TM gap above band 2 of a rectangular photonic crystal of round rods, with plane group p2mg

Light in the plane of an infinite crystal obeys −∇²E = (2πν)² εE, for the field perpendicular to the plane, where ν is 1 over the vacuum wavelength. The cell is spanned by perpendicular vectors of lengths 1 and 1.5. With centres in fractional coordinates, ε = 4 in discs of radius 0.17 centred at (1/4, 0.85) and (3/4, 0.15); ε = 4 in discs of radius 0.08 centred at (1/4, 1/4) and (3/4, 3/4); and ε = 1 elsewhere. Bound max ν₂(k) and min ν₃(k) over the Brillouin zone.

Bounds, including that on |k|, are rounded outwards (lower ones down, upper ones up). So are the percentages that bound gap/midgap, which come from the printed bounds on ν.

Wave vectors are listed in the reciprocal basis, so exp(2πi G·r) is periodic for integers G = (h, j), and |G|² = h² + (4/9)j². The discs fill f = 2×π×0.17²/1.5 ≈ 0.1211 and 2×π×0.08²/1.5 ≈ 0.02681 of the cell. So ε has mean 1.444 and Fourier coefficients 3 × Σ f F S, where F = 2J₁(x)/x at x = 2π|G| × radius, and S is the mean of exp(−2πi G·r) over the centres. These are the first few, with each entry calculated from unrounded values:

G | G² | x | F | S | coefficient
(0, 1) | 4/9 | 0.71, 0.34 | 0.938, 0.986 | 0.588, 0 | 0.200
(1, 0) | 1 | 1.07, 0.50 | 0.864, 0.969 | 0, 0 | 0
(1, 1) | 13/9 | 1.28, 0.60 | 0.808, 0.955 | 0.809, −1 | 0.160
(0, 2) | 16/9 | 1.42, 0.67 | 0.767, 0.945 | −0.309, −1 | −0.162
(1, 2) | 25/9 | 1.78, 0.84 | 0.653, 0.915 | 0.951, 0 | 0.225
(2, 0) | 4 | 2.14, 1.01 | 0.528, 0.879 | −1, −1 | −0.263
(0, 3) | 4 | 2.14, 1.01 | 0.528, 0.879 | −0.951, 0 | −0.182

Write [g] for a function's matrix in the kept plane waves. Ritz's method, with [ε], gives upper bounds. By Cauchy–Schwarz, multiplication by a positive g is at least the operator that is [1/g]⁻¹ on those waves and 0 on the rest. Apply that to g = c − ε, with a constant c > 4. The omitted waves then decouple and see ε = c. So replacing [ε] by c − [1/g]⁻¹ gives lower bounds, so long as each omitted wave has |k + G|² ≥ cν².

For example, at k = (0, 1/2) keep the two waves with |k + G|² = 1/9, the next having 1. The better standing wave puts 0.1479 + 0.0667 of its square in the discs, so ν₁² ≤ (1/9)/(0.2146×4 + 0.7854×1), or ν₁ ≤ 0.260. For ν = 0.25, c ≈ 16.00, and the replacement's larger eigenvalue is c − 1/(0.2146×0.083333 + 0.7854×0.066667) ≈ 1.764, at most |k|²/ν² ≈ 1.778. So ν₁ ≥ 0.25 there.

Symmetry and time reversal leave 1/4 of the zone, a quadrilateral with corners Γ = (0, 0), Y = (0, 1/2), X = (1/2, 0) and S = (1/2, 1/2). There |k| ≤ 0.601, so c = (least omitted |G| − 0.601)²/0.71², rounded down, serves up to ν = 0.71. Where a coarse search puts the edges:

waves | next G² | c | ν₂ at (1/4, 0) | ν₃ at S | time
15 | 4 | 3.88 | ≤ 0.521, no lower bound | ≤ 0.548, no lower bound | 3 ms
47 | 97/9 | 14.2 | [0.5082, 0.5130] | [0.5375, 0.5445] | 8 ms
133 | 256/9 | 44.4 | [0.51181, 0.51268] | [0.54270, 0.54356] | 25 ms
349 | 676/9 | 129 | [0.51240, 0.51258] | [0.54327, 0.54347] | 0.3 s

With 349 waves, the symmetry points and corners have:

k | vacuum ν² | ν₂ | ν₃
Γ | 0, 4/9 (×2) | [0.499, 0.500] | [0.585, 0.586]
Y | 1/9 (×2), 1 (×2) | [0.295, 0.296] | [0.665, 0.667]
X | 1/4 (×2), 25/36 (×4) | [0.401, 0.402] | [0.634, 0.636]
S | 13/36 (×4) | [0.443, 0.444] | [0.543, 0.544]

The quadratic form is convex in k. So on a triangle, the top Ritz value in the centre's two lowest states is greatest at a corner, and bounds ν₂ from above. Five triangles give ν₂ ≤ 0.5419, as the worst cell keeps the better bound that the same test gave on a larger cell, from which it was cut:

corners | its ν there | bound kept from a larger cell
Γ, Y, S | 0.5391, 0.2998, 0.5250 | –
Γ, (1/4, 0), (1/4, 1/4) | 0.5139, 0.5329, 0.4683 | –
(1/4, 0), X, (1/4, 1/4) | 0.5286, 0.4694, 0.5214 | –
(1/4, 1/4), X, (1/2, 1/4) | 0.5623, 0.4198, 0.4260 | 0.5419 on (1/4, 1/4), X, S
(1/4, 1/4), (1/2, 1/4), S | 0.5079, 0.4623, 0.4778 | –

For ν₃, take the lower-bound form, replace it by its tangent in k at the centre, and add a large penalty, of rank two, on its own two lowest states there. The least eigenvalue is then at most ν₃², and concave in k, so it's least at a corner. Five triangles give ν₃ ≥ 0.4621:

corners | its ν there
Γ, Y, (1/4, 1/4) | 0.5371, 0.6507, 0.5835
Γ, X, (1/4, 1/4) | 0.5346, 0.4657, 0.5773
(1/4, 1/4), Y, (1/4, 1/2) | 0.5859, 0.6546, 0.5986
(1/4, 1/4), (1/4, 1/2), S | 0.5878, 0.5956, 0.4621
(1/4, 1/4), X, S | 0.5094, 0.5962, 0.4901

Now bisect the worst cell repeatedly, each half keeping its parent's bound if that is better.

triangles | max ν₂ ≤ | min ν₃ ≥ | gap/midgap ≥ | time
2 + 2 | 0.5921 | 0.3846 | not proved | 0.1 s
5 + 5 | 0.5419 | 0.4621 | not proved | 0.4 s
20 + 20 | 0.5201 | 0.5204 | 0.057% | 1.8 s
80 + 80 | 0.5126 | 0.5264 | 2.6% | 7.5 s
80 + 240 | 0.5126 | 0.5264 | 2.6% | 20 s

So 0.5126 < ν < 0.5264 has no TM mode. Conversely ν₂ ≥ 0.5124 at (1/4, 0) and ν₃ ≤ 0.5267 at about (0.441, 0.500), which encloses both edges and limits the ratio to 2.8%. Before rounding, the cutoff's uncertainty in those two levels makes up nearly all of the enclosures' combined width. Those two Ritz states hold 73% and 32% of their electric energy where ε = 4.

TE modes fill this gap: band 2 runs from below 0.317 at Y to above 0.579 at Γ.

With 147 waves and other sizes:

radius | max ν₂ | min ν₃
0.155, 0.065 | [0.531, 0.533] | [0.544, 0.546]
0.165, 0.075 | [0.517, 0.520] | [0.531, 0.534]
0.175, 0.085 | [0.505, 0.507] | [0.518, 0.521]
0.185, 0.095 | [0.493, 0.495] | [0.505, 0.507]